A rank-one comparison for the transverse-field Ising model on a graph of six sites and nine bonds

Each site has a spin ½ with Pauli matrices X, Y, Z, and a string is a product of these. Enclose the lowest eigenvalue E₀ of
  (a) H = 2Z₁Z₂ + 2Z₁Z₃ + Z₁Z₄ + 2Z₂Z₃ + Z₂Z₄ + Z₃Z₄ + Z₄Z₅ + Z₄Z₆ − Z₅Z₆ − 2X₁ − 2X₂ − 2X₃ − 3X₄ − 3X₅ − 3X₆
  (b) H = Z₁Z₂ + Z₁Z₃ + Z₁Z₄ + Z₂Z₃ + Z₂Z₄ + Z₃Z₄ + Z₄Z₅ + Z₄Z₆ + Z₅Z₆ − 4X₁ − 4X₂ − 4X₃ − 4X₄ − 5X₅ − 5X₆
  (c) H = −2Z₁Z₂ − 2Z₁Z₃ − 2Z₁Z₄ − 2Z₂Z₃ − 2Z₂Z₄ − 2Z₃Z₄ − 2Z₄Z₅ − 2Z₄Z₆ − 2Z₅Z₆ − 3X₁ − 3X₂ − 3X₃ − 3X₄ − 3X₅ − 3X₆

Bounds, including intermediate ones, are rounded outwards (lower ones down, upper ones up). Percentages come from the rounded numbers as printed.

(a) Write H = T + V, with T the field. Flipping all spins changes neither. In the Z basis and in binary order from all up, with the first spin kept up, V = 10, 10, 10, 6, 0, 4, 4, 4, 0, 0, 0, −4, −6, −2, −2, −2, 0, 0, 0, −4, −6, −2, −2, −2, −2, −2, −2, −6, −4, 0, 0, 0. Adding the two minima gives E₀ ≥ −15 − 6 = −21.

By Perron–Frobenius the ground state is even under that flip, and an even excitation of T's ground state φ reverses at least two X's. In the even sector, T's lowest level is −15 and its next is Δ = 2(2 + 2) = 8 higher, so there T ≥ −7 − 8|φ⟩⟨φ|. With D = V + 9.66, this gives H + 16.66 ≥ D − Δ|φ⟩⟨φ|. As D is positive, the right side is nonnegative just when ⟨φ|D⁻¹|φ⟩ ≤ 1/Δ, and φ weights all configurations equally. Counting equal values of V together, 32⟨φ|D⁻¹|φ⟩ is
  3/3.66 + 3/5.66 + 9/7.66 + 10/9.66 + 3/13.66 + 1/15.66 + 3/19.66 ≤ 3.9960 ≤ 32/8,
which proves E₀ ≥ −16.66.

For an upper bound, take these blocks side by side (unnormalized, with Z = 1 on ↑):
  |↑↑↑⟩ + 2|↑↑↓⟩ + 2|↑↓↑⟩ + 2|↑↓↓⟩ + 2|↓↑↑⟩ + 2|↓↑↓⟩ + 2|↓↓↑⟩ + |↓↓↓⟩ on sites 1, 2 and 3, with ⟨X₁⟩ = ⟨X₂⟩ = ⟨X₃⟩ = 12/13, ⟨Z₁⟩ = ⟨Z₂⟩ = ⟨Z₃⟩ = 0, ⟨Z₁Z₂⟩ = ⟨Z₁Z₃⟩ = ⟨Z₂Z₃⟩ = −3/13
  2|↑↑↑⟩ + 2|↑↑↓⟩ + 2|↑↓↑⟩ + 3|↑↓↓⟩ + 3|↓↑↑⟩ + 2|↓↑↓⟩ + 2|↓↓↑⟩ + 2|↓↓↓⟩ on sites 4, 5 and 6, with ⟨X₄⟩ = ⟨X₅⟩ = ⟨X₆⟩ = 20/21, ⟨Z₄⟩ = 0, ⟨Z₄Z₅⟩ = ⟨Z₄Z₆⟩ = −5/21, ⟨Z₅Z₆⟩ = 5/21
A term's mean is the product of its parts' means in the blocks. This gives ⟨H⟩ = 2·(−3/13) + 2·(−3/13) + 2·(−3/13) − 5/21 − 5/21 − 5/21 − 2·(12/13) − 2·(12/13) − 2·(12/13) − 3·(20/21) − 3·(20/21) − 3·(20/21) = −1475/91 ≤ −16.2087.

Hence −16.66 ≤ E₀ ≤ −16.2087, a gap of 37% of the trial energy's depth below the lowest level of the field alone (at −15). Numerically (uncertified) E₀ ≈ −16.3418, so the lower bound has 71% of the slack.

(b) Now V = 9, 5, 5, 5, −1, −1, −1, 3, 3, −1, −1, −1, −3, −3, −3, 1, 3, −1, −1, −1, −3, −3, −3, 1, 1, −3, −3, −3, −1, −1, −1, 3. Adding the two minima gives E₀ ≥ −26 − 3 = −29.

In the even sector, T's lowest level is −26 and its next is Δ = 2(4 + 4) = 16 higher, so there T ≥ −10 − 16|φ⟩⟨φ|. With D = V + 16.48, this gives H + 26.48 ≥ D − Δ|φ⟩⟨φ|. Then 32⟨φ|D⁻¹|φ⟩ is
  9/13.48 + 12/15.48 + 3/17.48 + 4/19.48 + 3/21.48 + 1/25.48 ≤ 1.9988 ≤ 32/16,
which proves E₀ ≥ −26.48.

For an upper bound, take these blocks side by side:
  3|↑↑↑⟩ + 4|↑↑↓⟩ + 4|↑↓↑⟩ + 4|↑↓↓⟩ + 4|↓↑↑⟩ + 4|↓↑↓⟩ + 4|↓↓↑⟩ + 3|↓↓↓⟩ on sites 1, 2 and 3, with ⟨X₁⟩ = ⟨X₂⟩ = ⟨X₃⟩ = 56/57, ⟨Z₁⟩ = ⟨Z₂⟩ = ⟨Z₃⟩ = 0, ⟨Z₁Z₂⟩ = ⟨Z₁Z₃⟩ = ⟨Z₂Z₃⟩ = −7/57
  4|↑↑↑⟩ + 5|↑↑↓⟩ + 5|↑↓↑⟩ + 5|↑↓↓⟩ + 5|↓↑↑⟩ + 5|↓↑↓⟩ + 5|↓↓↑⟩ + 4|↓↓↓⟩ on sites 4, 5 and 6, with ⟨X₄⟩ = ⟨X₅⟩ = ⟨X₆⟩ = 90/91, ⟨Z₄⟩ = 0, ⟨Z₄Z₅⟩ = ⟨Z₄Z₆⟩ = ⟨Z₅Z₆⟩ = −9/91
This gives ⟨H⟩ = −7/57 − 7/57 − 7/57 − 9/91 − 9/91 − 9/91 − 4·(56/57) − 4·(56/57) − 4·(56/57) − 4·(90/91) − 5·(90/91) − 5·(90/91) = −3498/133 ≤ −26.3007.

Hence −26.48 ≤ E₀ ≤ −26.3007, a gap of 60% of the trial energy's depth below the lowest level of the field alone (at −26). Numerically E₀ ≈ −26.4438, so the upper bound has 80% of the slack.

(c) Now V = −18, −10, −10, −10, 2, 2, 2, −6, −6, 2, 2, 2, 6, 6, 6, −2, −6, 2, 2, 2, 6, 6, 6, −2, −2, 6, 6, 6, 2, 2, 2, −6. Adding the two minima gives E₀ ≥ −18 − 18 = −36.

In the even sector, T's lowest level is −18 and its next is Δ = 2(3 + 3) = 12 higher, so there T ≥ −6 − 12|φ⟩⟨φ|. With D = V + 19.08, this gives H + 25.08 ≥ D − Δ|φ⟩⟨φ|. Then 32⟨φ|D⁻¹|φ⟩ is
  1/1.08 + 3/9.08 + 4/13.08 + 3/17.08 + 12/21.08 + 9/25.08 ≤ 2.6659 ≤ 32/12,
which proves E₀ ≥ −25.08.

For an upper bound, take these blocks side by side:
  4|↑⟩ + |↓⟩ on site 1, with ⟨X₁⟩ = 8/17, ⟨Z₁⟩ = 15/17
  4|↑⟩ + |↓⟩ on site 2, with ⟨X₂⟩ = 8/17, ⟨Z₂⟩ = 15/17
  4|↑⟩ + |↓⟩ on site 3, with ⟨X₃⟩ = 8/17, ⟨Z₃⟩ = 15/17
  5|↑⟩ + |↓⟩ on site 4, with ⟨X₄⟩ = 5/13, ⟨Z₄⟩ = 12/13
  3|↑⟩ + |↓⟩ on site 5, with ⟨X₅⟩ = 3/5, ⟨Z₅⟩ = 4/5
  3|↑⟩ + |↓⟩ on site 6, with ⟨X₆⟩ = 3/5, ⟨Z₆⟩ = 4/5
This gives ⟨H⟩ = −2·(15/17)·(15/17) − 2·(15/17)·(15/17) − 2·(15/17)·(12/13) − 2·(15/17)·(15/17) − 2·(15/17)·(12/13) − 2·(15/17)·(12/13) − 2·(12/13)·(4/5) − 2·(12/13)·(4/5) − 2·(4/5)·(4/5) − 3·(8/17) − 3·(8/17) − 3·(8/17) − 3·(5/13) − 3·(3/5) − 3·(3/5) ≤ −22.7811.

Hence −25.08 ≤ E₀ ≤ −22.7811, a gap of 48% of the trial energy's depth below the lowest level of the field alone (at −18). Numerically E₀ ≈ −23.2921, so the lower bound has 78% of the slack.